An electron in a plane with charges 1 and −0.25 at a separation of 1.5: finding a lower bound with a short, complete proof

An electron moves in the xz plane around two fixed point charges on the z axis: A, of charge 1, at z = −0.75, and B, of charge −0.25, at z = 0.75. Its distances are a from A and b from B. E is the ground-state energy. In atomic units, without the constant Coulomb energy between A and B,
  H = −∇²/2 + V, with V = 1/(4b) − 1/a.
A large variational calculation gives E ≈ −1.82615 (computed), and the continuum starts at 0. The task is to prove a lower bound without a basis set.

Use the elliptic coordinates λ = 2(a + b)/3 and μ = 2(a − b)/3, and let p = λ² − μ², so that λ ≥ 1, −1 ≤ μ ≤ 1 and V = 5μ/(3p) − λ/p. The lowest state is unique and has no nodes, so it is a function of λ and μ. With Δ = ∇²,
  |∇λ|² = 16(λ² − 1)/(9p), |∇μ|² = 16(1 − μ²)/(9p), ∇λ·∇μ = 0, Δλ = 16λ/(9p), Δμ = −16μ/(9p).

The local energy of φ = exp(−S) is
  W = Hφ/φ = V + ΔS/2 − |∇S|²/2.
For any state ψ of this form, integration by parts gives ⟨ψ|H − W|ψ⟩ = ∫|∇ψ − ψ∇φ/φ|²/2 ≥ 0, so E ≥ inf W (Barta's inequality). Here S must be finite inside the region. It may have cusps, but no kink across a line, which would add a delta function to W. To be checked by hand, the proof must be short, so allow at most 15 terms in the numerator of W minus a constant, as one fraction in λ and μ. Limits are for ε → 0⁺. Proved bounds are rounded outwards.

A beam search adds simple terms to S one at a time, within that limit, with constants sized from the variational calculation. At each step it keeps up to three forms of S, judged by their gap to the computed E and the length of the numerator, and in all it tries about 45. The steps below retrace the winning form, and show in hindsight that all but the last fall short of the final bound. Each new term is compared with others that are picked afterwards, from those that do clearly worse, or from the best few of those that are too long for the search.

Start with S = αλ + βμ, for which
  W = −8α²(λ² − 1)/(9p) − 8β²(1 − μ²)/(9p) + (8α − 9)λ/(9p) + (15 − 8β)μ/(9p).
A search over simple configurations finds a few that bound inf W from above.
  At λ = 1 + ε, μ = −1 (at A), εW tends to C₁ = 4α/9 + 4β/9 − 4/3, which must not be negative.
  At λ = 1/ε + 1, μ = 1 (far away, on the axis, on the side of B), W tends to W₁ = −8α²/9.
  At λ = 1, μ = −0.5 (between A and B, 0.38 from A), W is W₂ = −8β²/9 + 32α/27 + 16β/27 − 22/9.
So inf W ≤ 7W₁/12 + 5W₂/12 + 11C₁/5 = −14α²/27 − 10β²/27 + 596α/405 + 496β/405 − 1067/270 = −29851/15750 − 2(105α − 149)²/42525 − 2(75β − 124)²/30375. Whatever the coefficients, that is at most −1.895.

Some candidates for a term γf, with all the coefficients optimized (computed):
  f | terms in the numerator | best γ | inf W
  ln(1 + λ) | 8 | 0.10 | −1.847
  ln(2 − μ²) | 13 | −0.0083 | −1.911
  μ²/(3 + λ) | 24 | 0.071 | −1.910
The winning form has f = ln(1 + λ), for which Δf = (16λ/(1 + λ) − 16(λ² − 1)/(1 + λ)²)/(9p), so that S = αλ + βμ + γ ln(1 + λ) and
  W = −8β²(1 − μ²)/(9p) + (8α − 9)λ/(9p) + (15 − 8β)μ/(9p) + 8γλ/(9p(1 + λ)) − 8γ(λ² − 1)/(9p(1 + λ)²) − 8(α + γ/(1 + λ))²(λ² − 1)/(9p).
A search over simple configurations finds a few that bound inf W from above.
  At λ = 1, μ = ε − 1 (at A), εW tends to C₁ = 4α/9 + 4β/9 + 2γ/9 − 4/3, which must not be negative.
  At λ = 1.25, μ = −0.75 (0.38 from A), W is W₁ = −α²/2 − 4αγ/9 − 7β²/18 − 8γ²/81 + 10α/9 + 2β/3 + 32γ/81 − 5/2.
  At λ = 1, μ = −0.75 (between A and B, 0.19 from A), W is W₂ = −8β²/9 + 128α/63 + 32β/21 + 64γ/63 − 36/7.
  At λ = 2, μ = −1 (on the axis, 0.75 from A), W is W₃ = −8α²/9 − 16αγ/27 − 8γ²/81 + 16α/27 + 8β/27 + 8γ/81 − 11/9.
So inf W ≤ 2W₁/3 + 2W₂/15 + W₃/5 + 13C₁/14 = −23α²/45 − 56αγ/135 − 17β²/45 − 104γ²/1215 + 54α/35 + 1058β/945 + 1063γ/1701 − 1208/315, which is concave. Whatever the coefficients, that is at most −1.84.

Some candidates for a term δf, with all the coefficients optimized (computed):
  f | terms in the numerator | best δ | inf W
  μ³ | 14 | −0.0067 | −1.8365
  ln(1.5 + μ) | 16 | −0.013 | −1.8389
  λμ | 11 | no gain (meaning under about 1% of what is left to gain)
  μ² | 12 | 0.021 | −1.8331
The winning form has f = μ², for which Δf = 32(1 − 2μ²)/(9p), so that S = αλ + βμ + γ ln(1 + λ) + δμ².
The optimum has α ≈ 1.44, β ≈ 1.56, γ ≈ 0.0994 and δ ≈ 0.0214. To leave room to round the coefficients, aim for E ≥ −1.834. No short proof of that is found, nor of E ≥ −1.836, so settle for E ≥ −1.838.

Round the coefficients to fractions one at a time, optimizing the rest again. Repeat with larger denominators, and keep the shortest proof found. With S = 1.436λ + 1.556μ + 0.1 ln(1 + λ) + 0.02μ²,
  p(V + 1.838) = 919λ²/500 − λ + 5μ/3 − 919μ²/500
  pΔS/2 = 1436λ/1125 + 4λ/(45(1 + λ)) − 4(λ² − 1)/(45(1 + λ)²) + 8/225 − 1556μ/1125 − 16μ²/225
  p|∇S|²/2 = 8(359/250 + 1/(10(1 + λ)))²(λ² − 1)/9 + 8(1 − μ²)(389/250 + μ/25)²/9
The variables separate, as p(W + 1.838) = F + G with
  F = 311λ/1125 + 919λ²/500 + 4λ/(45(1 + λ)) − 4(λ² − 1)/(45(1 + λ)²) − 8(359/250 + 1/(10(1 + λ)))²(λ² − 1)/9
  G = 8/225 + 319μ/1125 − 8591μ²/4500 − 8(1 − μ²)(389/250 + μ/25)²/9
Numerically, F is lowest near λ = 1.00, at 2.1589, and G near μ = −1.00, at −2.1571. As p > 0, it is enough to prove F ≥ 2.158 and G ≥ −2.158.
Clearing the denominators of F,
  N = 562500(1 + λ)(F − 2.158) = 15773 − 32327λ + 14727λ² + 2827λ³
Put λ = 1 + w, with w ≥ 0. Then
  N = 1000 + 5608w + 23208w² + 2827w³
Clearing the denominators of G,
  M = 562500(2.158 + G) = 23307 + 97260μ + 135893μ² + 62240μ³ + 800μ⁴
Put μ = 2v − 1, with 0 ≤ v ≤ 1. Then
  M = 500 + 17988v − 184108v² + 472320v³ + 12800v⁴
Rounding each coefficient down gives M ≥ 100R, where
  R = 5 + 179v − 1850v² + 4720v³ + 128v⁴
    Its terms come closest to cancelling near v = 0.22, so try simple squares, including some that are small there, and choose among them by linear programming:
    = 5(1 + 44v)(2 − 9v)²/4 + 4v + 115v²/4 + 265v³ + 128v⁴
In the final forms, every term is a product of squares and of factors that are nonnegative in the allowed ranges, so W ≥ −1.838 everywhere, and E ≥ −1.838.